A ladder of bounds on the lowest ¹A′ and ³A′ levels of LiH₂³⁺ (isosceles triangle with apex angle 120°, R = 1.25 bohr)

Two electrons move in the continuum around fixed nuclei: Li and H(2) are each a distance R from H(1), at an angle of 120°, where R = 1.25. In atomic units Ĥ = h₁ + h₂ + 1/r₁₂, with h = −∇²/2 − 3/r_Li − 1/r_H(1) − 1/r_H(2). Energies omit the nuclear repulsion, 1/1.25 + 3/1.25 + 3/2.165 ≈ 4.586. The point group is Cs, with Li at (0.66, 0, 0), H(1) at (−0.52, −0.41, 0) and H(2) at (−1.46, 0.41, 0). In each of the sectors ¹A′ (totally symmetric) and ³A′, the levels are E₀ ≤ E₁ ≤ …, with each multiplet counted once. Enclose E₀.

Bounds are rounded outwards (lower ones and ρ down, upper ones up). Percentage gaps come from the printed numbers.

The simplest bound unites the centres. With the hydrogen-like g_A = −∇²/2 − 5/r_A, h = (3/5)g_Li + (1/5)g_H(1) + (1/5)g_H(2), so dropping the repulsion and filling each g's shells gives at least −25 for singlets (1s²) and −15.625 for triplets (1s 2s). The states of h below −0.63 are counted by the eigenvalues above 1 of its Birman–Schwinger kernel. Expanding that in 1950 Sturmians, with a bound on the rest, shows that eigenvalue number 30 is at most 0.973, so there are only 29: 19×a′ + 10×a″. Gaussian orbitals |i⟩ approximate those, and 8×a′ + 3×a″ more allow for correlation. Bounds on their residuals prove h ≥ Σ eᵢ|i⟩⟨i| − 0.63(1 − P), where P projects on all 40. These are the main ones used below, with their radius about the centre of charge, their mean inverse distance from each kind of centre (which shows where they sit) and their e:

orbital | √⟨r²⟩ | ⟨1/r_Li⟩ | ⟨1/r_H(1)⟩ | ⟨1/r_H(2)⟩ | e
1a′ | 0.844 | 2.98 | 0.84 | 0.47 | −5.792
2a′ | 1.24 | 0.86 | 1.41 | 0.95 | −3.077
3a′ | 1.56 | 0.79 | 0.78 | 0.63 | −2.266
4a′ | 2.1 | 0.80 | 0.53 | 0.40 | −1.917
5a′ | 2.0 | 0.70 | 0.65 | 0.93 | −1.747
6a′ | 2.2 | 0.56 | 0.61 | 0.54 | −1.424

¹A′ has 27·28/2 (a′⊗a′) + 13·14/2 (a″⊗a″) = 469 configurations. ³A′ has 27·26/2 (a′⊗a′) + 13·12/2 (a″⊗a″) = 429 configurations. Without repulsion a configuration has its bare energy, the sum of its e. A state with an electron outside P is only known to lie above −5.792 − 0.63 = −6.422, a ceiling on every bound from these orbitals. Bazley's projection restores part of the repulsion: by Cauchy–Schwarz, 1/r₁₂ is at least the operator that is (Q r₁₂ Q)⁻¹ on a set Q of configurations and 0 elsewhere, so that replacement lowers every level.

Alone in Q, a configuration is lifted by 1/⟨r₁₂⟩, which is less than its true ⟨1/r₁₂⟩, while the others stay at their bare energies. The lowest few are:

sector | configuration | bare | ⟨r₁₂⟩ | bare + 1/⟨r₁₂⟩ | ⟨1/r₁₂⟩
¹A′ | (1a′)² | −5.792 − 5.792 = −11.584 | 0.7372 | −10.23 | 1.86
¹A′ | 1a′ 2a′ | −5.792 − 3.077 = −8.869 | 1.540 | −8.22 | 0.877
¹A′ | 1a′ 3a′ | −5.792 − 2.266 = −8.058 | 1.577 | −7.42 | 0.831
¹A′ | 1a′ 4a′ | −5.792 − 1.917 = −7.709 | 1.766 | −7.14 | 0.793
¹A′ | 1a′ 5a′ | −5.792 − 1.747 = −7.539 | 2.142 | −7.07 | 0.676
³A′ | 1a′ 2a′ | −5.792 − 3.077 = −8.869 | 1.650 | −8.26 | 0.702
³A′ | 1a′ 3a′ | −5.792 − 2.266 = −8.058 | 1.674 | −7.46 | 0.714
³A′ | 1a′ 4a′ | −5.792 − 1.917 = −7.709 | 1.827 | −7.16 | 0.662
³A′ | 1a′ 5a′ | −5.792 − 1.747 = −7.539 | 2.179 | −7.08 | 0.570
³A′ | 1a′ 6a′ | −5.792 − 1.424 = −7.216 | 2.296 | −6.78 | 0.529

With Q made of all configurations of the lowest orbitals (31 s in all), each sector's first two levels are bounded as follows:

orbitals | size of Q in ¹A′ | E₀ ≥ | E₁ ≥ | size of Q in ³A′ | E₀ ≥ | E₁ ≥
1 | 1 | −10.228 | −8.869 | 0 | −8.869 | −8.058
2 | 3 | −10.205 | −8.190 | 1 | −8.263 | −8.058
3 | 6 | −10.202 | −8.188 | 3 | −8.262 | −7.709
4 | 7 | −10.200 | −8.188 | 3 | −8.262 | −7.709
6 | 16 | −10.166 | −8.161 | 10 | −8.242 | −7.452
9 | 31 | −10.162 | −8.153 | 22 | −8.236 | −7.447
13 | 55 | −10.160 | −8.153 | 42 | −8.236 | −7.435
29 | 245 | −10.149 | −8.145 | 216 | −8.231 | −7.429
34 | 342 | −10.093 | −8.127 | 308 | −8.218 | −7.423
40 | 469 | −10.014 | −8.098 | 429 | −8.208 | −7.403

For a normalized ψ of K symmetrized correlated Gaussians, λ = ⟨Ĥ⟩ is an upper bound and r = (Ĥ − λ)ψ is the residual. If λ < ρ ≤ E₁, then (Ĥ − E₀)(Ĥ − ρ) ≥ 0, which gives Temple's E₀ ≥ λ − ‖r‖²/(ρ − λ). Even with half its kinetic energy, h is certified to stay above −11. So with T the electrons' kinetic energy and any s > 0, Ĥ + c ≥ (T + s)/2 for c = 22 + s/2. Dividing the product by Ĥ + c discounts the residual's short wavelengths, and gives the weighted bound E₀ ≥ λ − μ(ρ + c)/(ρ − λ) for a certified μ ≥ 2⟨r|(T + s)⁻¹|r⟩. Both norms are rounded up far enough to cover the rounding of λ.

¹A′ has ρ = −8.098, s = 5 and c = 24.5:

K | λ | ‖r‖² | μ | Temple's bound | weighted bound | seconds
4 | −9.806 | 23.0 | 0.127 | −23.3 | −11.026 | 0.2
8 | −9.858 | 13.3 | 0.0336 | −17.42 | −10.172 | 0.5
16 | −9.8720 | 7.67 | 0.00737 | −14.20 | −9.9402 | 1
32 | −9.87470 | 3.16 | 0.00108 | −11.66 | −9.88468 | 1.9
64 | −9.875129 | 1.34 | 0.000108 | −10.630 | −9.876126 | 4.4
128 | −9.8751679 | 0.522 | 1.09×10⁻⁵ | −10.169 | −9.8752685 | 14
256 | −9.8751714 | 0.296 | 2.01×10⁻⁶ | −10.042 | −9.8751900 | 50

In the last row ρ − λ = 1.7771714, so the weighted bound subtracts 2.01×10⁻⁶·16.402/1.7771714 ≤ 0.0000186.

³A′ has ρ = −7.403, s = 5 and c = 24.5:

K | λ | ‖r‖² | μ | Temple's bound | weighted bound | seconds
4 | −8.078 | 17.8 | 0.144 | −34.5 | −11.726 | 0.2
8 | −8.148 | 12.8 | 0.0698 | −25.4 | −9.750 | 0.4
16 | −8.179 | 6.75 | 0.0185 | −16.88 | −8.587 | 1
32 | −8.1881 | 3.77 | 0.00383 | −13.00 | −8.2716 | 2.0
64 | −8.1897 | 1.47 | 0.000481 | −10.06 | −8.2002 | 4.9
128 | −8.18989 | 0.677 | 5.19×10⁻⁵ | −9.051 | −8.19102 | 15
256 | −8.189912 | 0.348 | 7.20×10⁻⁶ | −8.633 | −8.190069 | 49

In the last row ρ − λ = 0.786912, so the weighted bound subtracts 7.20×10⁻⁶·17.097/0.786912 ≤ 0.000157.

Here are the lower bounds together. In brackets is each one's gap to the best upper bound, relative to the ionization energy (the ion's ground energy, from a separate trial function, less this level's upper bound: −5.784 + 9.875 = 4.091 for ¹A′, −5.784 + 8.189 = 2.405 for ³A′).

method | ¹A′ | ³A′
united centres | −25 (370%) | −15.625 (309%)
bare | −11.584 (42%) | −8.869 (28%)
Bazley, one configuration | −10.228 (8.6%) | −8.263 (3.0%)
Bazley, 40 orbitals | −10.014 (3.4%) | −8.208 (0.75%)
Temple | −10.042 (4.1%) | −8.633 (18%)
weighted | −9.8751900 (0.00045%) | −8.190069 (0.0065%)
E₀ ∈ | [−9.8751900, −9.8751714] | [−8.190069, −8.189912]

³A′ − ¹A′ is in [1.6851024, 1.6852780], and the first row whose bound on ³A′ proves that order is "bare". Adding at least 4.585 for the centres puts ¹A′ above −5.291, at least 1.931 above separated ground-state Li⁺ + H⁺ + H⁺ (at most −(3 − 5/16)² ≤ −7.222, by a screened 1s² trial function). Adding at least 4.585 for the centres puts ³A′ above −3.606, at least 1.394 above separated ground-state Li²⁺ + H + H⁺ (−9/2 − 1/2 = −5). The lowest triplet is ³A′, as the same methods give ³A″ ≥ −7.299. The last trial functions have these means, which are not bounds (Σ runs over the electrons, and equivalent centres are averaged):

state | kinetic energy | r₁₂ | 1/r₁₂ | Σ1/r_Li | Σ1/r_H(1) | Σ1/r_H(2)
¹A′ | 7.153 | 0.883 | 1.534 | 5.284 | 1.740 | 0.971
³A′ | 5.970 | 1.81 | 0.633 | 3.720 | 2.125 | 1.507